Ground-state bootstrap of two planar rotors with ferromagnetic coupling

The angles φⱼ have period 2π, and nⱼ = −i ∂/∂φⱼ has no cut-off. H = n₁² + n₂² + V, with
  V = −6 cos 2φ₁ − 6 cos(φ₁ − φ₂) − 6 cos 2φ₂.
Bound the ground energy E₀ on both sides.

Bounds are rounded outwards (lower ones down, upper ones up). Gaps and growth factors come from the printed numbers.

The ground state is invariant under (φ₁, φ₂) → (−φ₁, −φ₂), (φ₁, φ₂) → (φ₁ + π, φ₂ + π) and (φ₁, φ₂) → (φ₂, φ₁). For an angle θ, write i[H, θ] = 2κm with [θ, m] = i, and V′ = i[m, V]. The stationarity of m sin tθ is the recursion 2κt⟨m cos tθ m⟩ = ⟨V′ sin tθ⟩ − ½κt³⟨cos tθ⟩. For instance, at t = 1:
  θ = 2φ₁: κ = 4, m = 0.5n₁, V′ = 6 sin 2φ₁ + 3 sin(φ₁ − φ₂)
    ⟨m cos θ m⟩ = (6 − 4⟨cos 2φ₁⟩ + 3⟨cos(φ₁ + φ₂)⟩ − 6⟨cos 4φ₁⟩ − 3⟨cos(3φ₁ − φ₂)⟩)/16
  θ = φ₁ − φ₂: κ = 2, m = 0.5n₁ − 0.5n₂, V′ = 6 sin 2φ₁ + 6 sin(φ₁ − φ₂) − 6 sin 2φ₂
    ⟨m cos θ m⟩ = 0.75 + 1.5⟨cos(φ₁ + φ₂)⟩ − 0.25⟨cos(φ₁ − φ₂)⟩ − 0.75⟨cos(3φ₁ − φ₂)⟩ − 0.75⟨cos(2φ₁ − 2φ₂)⟩ − 0.75⟨cos(φ₁ − 3φ₂)⟩

For a real periodic F, H is the local energy ε = (H exp F)/exp F plus a positive form in the operators ∂ⱼ − ∂ⱼF. Take
  F = 0.7 cos 2φ₁ + 0.4 cos(φ₁ − φ₂) + 0.7 cos 2φ₂
  ∂₁F = −1.4 sin 2φ₁ − 0.4 sin(φ₁ − φ₂)
  ∂₂F = 0.4 sin(φ₁ − φ₂) − 1.4 sin 2φ₂
  ε = −2.12 − 3.2 cos 2φ₁ − 1.12 cos(φ₁ + φ₂) − 5.2 cos(φ₁ − φ₂) − 3.2 cos 2φ₂ + 0.98 cos 4φ₁ + 0.56 cos(3φ₁ − φ₂) + 0.16 cos(2φ₁ − 2φ₂) + 0.56 cos(φ₁ − 3φ₂) + 0.98 cos 4φ₂
A sum of squares proves ε ≥ −11.74, so E₀ ≥ −11.74. With more harmonics,
  F = 0.95 cos 2φ₁ + 0.02 cos(φ₁ + φ₂) + 0.45 cos(φ₁ − φ₂) + 0.95 cos 2φ₂ − 0.05 cos 4φ₁ − 0.05 cos 4φ₂
  ε = −3.8529 − 1.82 cos 2φ₁ − 1.67 cos(φ₁ + φ₂) − 5.176 cos(φ₁ − φ₂) − 1.82 cos 2φ₂ + 1.005 cos 4φ₁ + 0.128 cos(3φ₁ + φ₂) + 0.859 cos(3φ₁ − φ₂) + 0.0004 cos(2φ₁ + 2φ₂) + 0.2025 cos(2φ₁ − 2φ₂) + 0.128 cos(φ₁ + 3φ₂) + 0.859 cos(φ₁ − 3φ₂) + 1.005 cos 4φ₂ − 0.38 cos 6φ₁ − 0.004 cos(5φ₁ + φ₂) − 0.09 cos(5φ₁ − φ₂) − 0.004 cos(φ₁ + 5φ₂) − 0.09 cos(φ₁ − 5φ₂) − 0.38 cos 6φ₂ + 0.02 cos 8φ₁ + 0.02 cos 8φ₂
Now ε ≥ −11.07, so E₀ ≥ −11.07.

At level L, an operator O combines products of up to L of V's exponentials, and of up to L − 1 with one nⱼ. Every state has ⟨O†O⟩ ≥ 0, and the ground state is stationary and has ⟨O†[H, O]⟩ ≥ 0 too. The least and greatest ⟨H⟩ that they allow bound E₀, by exactly checked semidefinite duals. The gap is from the lower bound to the best trial energy, relative to the zero-point energy, E₀ − min V ≈ 7.22.

L | operators | lower, from ⟨O†O⟩ alone | lower | upper | gap | seconds
1 | 9 | −11.25 | −11.20 | none | 0.059 | 0.07
2 | 35 | −10.793 | −10.7815 | −0.64 | 6.0×10⁻⁴ | 0.2
3 | 85 | −10.7788 | −10.777281 | −2.62 | 1.2×10⁻⁵ | 1

Trial states give E₀ ≤ −10.732 (a product state) and E₀ ≤ −10.777195 (all |nⱼ| ≤ 15). With constraints left out at level 2:

restriction | lower | distance from the best trial energy grows by
no exponential multiplies an nⱼ | −10.845 | ×16
only multiples of one term's angle | −10.793 | ×3.7
⟨O†[H, O]⟩ ≥ 0 only at level 1, stationarity kept | −10.792 | ×3.4
no new operator uses 2φ₁ or 2φ₂ | −10.99 | ×49
no new operator uses φ₁ − φ₂ | −10.802 | ×5.8

The constraints bound other means too. The last two columns are uncertified.

mean of | certified at level 2, with ⟨H⟩ ≤ the trial energy | an optimum of ⟨O†O⟩ ≥ 0 at level 1 | product state
cos(φ₁ − φ₂) | [0.8734, 0.8750] | 0.88 | 0.86
cos 2φ₁ | [0.7392, 0.7410] | 0.74 | 0.74
n₁² | [1.669, 1.682] | 1.45 | 1.69
n₁n₂ | [−0.1995, −0.1899] | −0.19 | 0 within 10⁻⁴

The harmonic approximation min V + ½Σω, with min V ≈ −18 and ω ≈ 6.93, 8.49, gives −10.29, which is provably too high.